Necessary and sufficient conditions for the tail 1/r⁸ with interior 2/r − 1 to bind

In the continuum in three dimensions, H = −∇² − g v(r) (ħ = 1, mass ½), with v(r) = 2/r − 1 for r < 1 and v(r) = 1/r⁸ beyond. For angular momenta ℓ = 0, 1, 3, 4, 5, 7 and 10, bound the coupling at which the first bound state appears.

Bounds and their coefficients are rounded outwards (lower bounds down, sufficient couplings up). The table of lower bounds and the errors come from the printed numbers.

With t = ln r and λ = ℓ + ½, a sector binds exactly when some w(t), which stands for √r times the radial function, has ∫(w′² + λ²w²) dt < g∫q w² dt, where q = r²v. Hölder's inequality and the sharp Sobolev inequality on the line then require g^p I(p) ≥ C(2λ)^(2p−1), with I(p) = ∫q^p dt and C = p^p Γ(p)²/((p − 1)^(p−1) Γ(2p)) (Glaser–Martin–Grosse–Thirring). p = 1 is Bargmann's condition.

I(1) = ∫₀¹ [2 − r] dr + ∫₁^∞ dr/r⁷ = 2 − 1/2 + 1/6 = 5/3 ≈ 1.66667, so g ≥ 6λ/5
I(5/4) ≈ 1.40735, so g ≥ 1.9617λ^(6/5)
I(3/2) ≈ 1.22984, so g ≥ 2.2247λ^(4/3)
I(2) = ∫₀¹ [4r − 4r² + r³] dr + ∫₁^∞ dr/r¹³ = 2 − 4/3 + 1/4 + 1/12 = 1, so g ≥ 2.3094λ^(3/2)
I(3) = ∫₀¹ [8r² − 12r³ + 6r⁴ − r⁵] dr + ∫₁^∞ dr/r¹⁹ = 8/3 − 3 + 6/5 − 1/6 + 1/18 = 34/45 ≈ 0.755556, so g ≥ 2.1200λ^(5/3)
I(4) = ∫₀¹ [16r³ − 32r⁴ + 24r⁵ − 8r⁶ + r⁷] dr + ∫₁^∞ dr/r²⁵ = 4 − 32/5 + 4 − 8/7 + 1/8 + 1/24 = 131/210 ≈ 0.623810, so g ≥ 1.9307λ^(7/4)
I(6) = ∫₀¹ [64r⁵ − 192r⁶ + 240r⁷ − 160r⁸ + 60r⁹ − 12r¹⁰ + r¹¹] dr + ∫₁^∞ dr/r³⁷ = 32/3 − 192/7 + 30 − 160/9 + 6 − 12/11 + 1/12 + 1/36 = 37/77 ≈ 0.480519, so g ≥ 1.6858λ^(11/6)
p → ∞ is Hardy's bound. q peaks at r = 1, and q ≤ 1 gives g ≥ λ².

The resulting lower bounds on g are:
ℓ | p = 1 | 5/4 | 3/2 | 2 | 3 | 4 | 6 | ∞
0 | 0.600 | 0.853 | 0.882 | 0.816 | 0.667 | 0.574 | 0.473 | 0.250
1 | 1.80 | 3.19 | 3.81 | 4.24 | 4.16 | 3.92 | 3.54 | 2.25
3 | 4.20 | 8.82 | 11.8 | 15.1 | 17.10 | 17.29 | 16.7 | 12.2
4 | 5.40 | 11.9 | 16.5 | 22.0 | 26.0 | 26.84 | 26.5 | 20.2
5 | 6.60 | 15.1 | 21.5 | 29.7 | 36.3 | 38.1 | 38.3 | 30.2
7 | 9.00 | 22.0 | 32.6 | 47.4 | 60.9 | 65.6 | 67.7 | 56.2
10 | 12.6 | 32.9 | 51.1 | 78.5 | 106 | 118 | 125.5 | 110

As v never rises, the s wave also needs √g ∫√v dr ≥ π/2 (Calogero–Cohn), and ∫√v dr ≈ 2.90413 gives g ≥ 0.292.

Any trial w gives a sufficient coupling, the left side's integral over the right's. Calogero's has a kink at r = R, and the Sobolev optimizers are smooth.
ℓ = 0: √min(r/R, R/r) with R = 0.58 gives 1/0.93901, or 1.065. √sech(ln(r/0.5)) gives (3π/8)/1.28278, or 0.9184.
ℓ = 1: min(r/R, R/r)^(3/2) with R = 0.69 gives 3/0.50018, or 6.00. sech(3 ln(r/0.61)/2) gives 4/0.890726, or 4.491.
ℓ = 3: min(r/R, R/r)^(7/2) with R = 0.78 gives 7/0.25581, or 27.4. sech³(7 ln(r/0.66)/6) gives (64/5)/0.711161, or 18.00.
ℓ = 4: min(r/R, R/r)^(9/2) with R = 0.81 gives 9/0.20505, or 43.9. sech³(3 ln(r/0.7)/2) gives (576/35)/0.591157, or 27.84.
ℓ = 5: min(r/R, R/r)^(11/2) with R = 0.83 gives 11/0.17092, or 64.4. sech³(11 ln(r/0.74)/6) gives (704/35)/0.504442, or 39.88.
ℓ = 7: min(r/R, R/r)^(15/2) with R = 0.86 gives 15/0.12805, or 117.2. sech⁵(3 ln(r/0.75)/2) gives (2560/77)/0.477148, or 69.68.
ℓ = 10: min(r/R, R/r)^(21/2) with R = 0.91 gives 21/0.092713, or 227. sech⁸(21 ln(r/0.76)/16) gives (688128/12155)/0.435386, or 130.03.

A validated node count gives the true thresholds, and relative errors are measured from the middle of its interval. The table has them for the better upper bound and for the best finite p above. Its last columns share out the latter's loss, unless that is negligible, between the two inequalities, in the true state (uncertified).
ℓ | between | upper bound's error | p | its error | Hölder's share | Sobolev's
0 | 0.91272 and 0.91273 | 0.62% | 3/2 | 3.4% | 85% | 15%
1 | 4.4349 and 4.4350 | 1.3% | 2 | 4.4% | 78% | 22%
3 | 17.820 and 17.821 | 1.0% | 4 | 3.0% | 78% | 22%
4 | 27.608 and 27.609 | 0.84% | 4 | 2.8% | 77% | 23%
5 | 39.440 and 39.441 | 1.1% | 6 | 2.9% | 75% | 25%
7 | 69.203 and 69.204 | 0.69% | 6 | 2.2% | 76% | 24%
10 | 129.031 and 129.032 | 0.77% | 6 | 2.7% | 71% | 29%